Temple and Schur bounds for Cr₄ as an open chain of 4

All 4 sites are Cr³⁺ (s = 3/2). H = Σ J Sᵢ·Sⱼ over 3 bonds (model values, cm⁻¹):
J = 14 on 2–3, 3–4
J = 12 on 1–2
Bound E(S), the lowest energy of total spin S, and find the ground state's spin.

Bounds are rounded outwards (lower ones down, upper ones up), and the terms of Schur's sum are rounded up. Errors and differences come from the printed numbers.

With S(…) summing spins, H is H₀ = 14 S(2,4)·S₃ plus V = 12 S₁·S₂. If S(2,4) and S(2,3,4) have spins a and b, H₀ has Kambe's levels ε = −7 a(a+1) + 7 b(b+1) − 26.25. Also 12 S₁·S₂ ≥ −12×(3/2)×(3/2 + 1) = −45.

By Weyl, a sector's nth level is at least its nth ε − 45; ρ is this bound for n = 2. Its first Kambe state has ⟨H⟩ = η ≥ E, where each bond of V adds J × projection factors × the dot product of the groups it joins. V's squared elements w to other states follow from 6j symbols, and only nonzero ones are listed. Temple gives E ≥ η − Σw/(ρ − η) if η < ρ. The Schur complement gives E ≥ L if L < ρ and Σ w/(ε − 45 − L) ≤ η − L.

S = 0, 4 multiplets: (a, b) = (3, 3/2) at ε = −84, (2, 3/2) at −42, (1, 3/2) at −14, (0, 3/2) at 0.
  η = −84 + 12×(4/5)×(−15/4) = −120, and ρ = −87.
  To (2, 3/2) at −42: w = 12²×63/80 = 113.4
  Temple: E ≥ −120 − 113.4/33 ≥ −123.44.
  Schur: L = −123.14 works, as 113.4/36.14 ≤ 3.138 ≤ 3.14.

S = 1, 9 multiplets: (a, b) = (3, 3/2) at ε = −84, (2, 1/2) at −63, (3, 5/2) at −49, (2, 3/2) at −42, …
  η = −84 + 12×(4/5)×(−11/4) = −110.4, and ρ = −108.
  To (2, 1/2) at −63: w = 12²×7/8 = 126
  To (3, 5/2) at −49: w = 12²×9/25 = 51.84
  To (2, 3/2) at −42: w = 12²×847/2000 = 60.984
  To (2, 5/2) at −7: w = 12²×9/1000 = 1.296
  Temple: E ≥ −110.4 − 240.12/2.4 ≥ −210.45, worse than Weyl's −129.
  Schur: L = −122.59 works, as 126/14.59 + 51.84/28.59 + 60.984/35.59 + 1.296/70.59 ≤ 8.637 + 1.814 + 1.714 + 0.019 = 12.184 ≤ 12.19.

S = 2, 11 multiplets: (a, b) = (3, 3/2) at ε = −84, (2, 1/2) at −63, (3, 5/2) at −49, (2, 3/2) at −42, …
  η = −84 + 12×(4/5)×(−3/4) = −91.2, and ρ = −108.
  To (2, 1/2) at −63: w = 12²×63/40 = 226.8
  To (3, 5/2) at −49: w = 12²×21/25 = 120.96
  To (2, 3/2) at −42: w = 12²×63/2000 = 4.536
  To (2, 5/2) at −7: w = 12²×21/1000 = 3.024
  Temple fails, as η ≥ ρ.
  Schur: L = −118.33 works, as 226.8/10.33 + 120.96/24.33 + 4.536/31.33 + 3.024/66.33 ≤ 21.956 + 4.972 + 0.145 + 0.046 = 27.119 ≤ 27.13.

S = 3, 10 multiplets: (a, b) = (3, 3/2) at ε = −84, (3, 5/2) at −49, (2, 3/2) at −42, (1, 3/2) at −14, …
  η = −84 + 12×(4/5)×(9/4) = −62.4, and ρ = −94.
  To (3, 5/2) at −49: w = 12²×24/25 = 138.24
  To (2, 3/2) at −42: w = 12²×567/2000 = 40.824
  To (2, 5/2) at −7: w = 12²×3/125 = 3.456
  Temple fails, as η ≥ ρ.
  Schur: L = −98.3 works, as 138.24/4.3 + 40.824/11.3 + 3.456/46.3 ≤ 32.149 + 3.613 + 0.075 = 35.837 ≤ 35.9.

Diagonalization certifies −121.9432 ≤ E(0) ≤ −121.9431. Errors from that upper end, relative to η − E ≈ −120 + 121.9431 = 1.9431, with Schur and Ritz keeping the lowest Kambe states exactly:
  Weyl: ≥ −129 (363%)
  Temple: ≥ −123.44 (77%)
  1 state: ≥ −123.14 (62%), ≤ −120 (100%)
  2 states: ≥ −122.007 (3.3%), ≤ −121.83 (5.8%)
  3 states: ≥ −121.9472 (0.21%), ≤ −121.9369 (0.32%)
Second-order perturbation theory, −120 − 113.4/42 ≈ −122.70, is too low by 39% of η − E.

For other spins Weyl gives E(4) ≥ −94 from (3, 5/2), E(5) ≥ −45 from (3, 7/2), E(6) ≥ 18 from (3, 9/2). That leaves S = 0 and 1 open. With every sector diagonalized, E(0) ≤ −121.9431 and any other spin has E ≥ −115.905, so 0 is lowest, by at least 6.0381 cm⁻¹.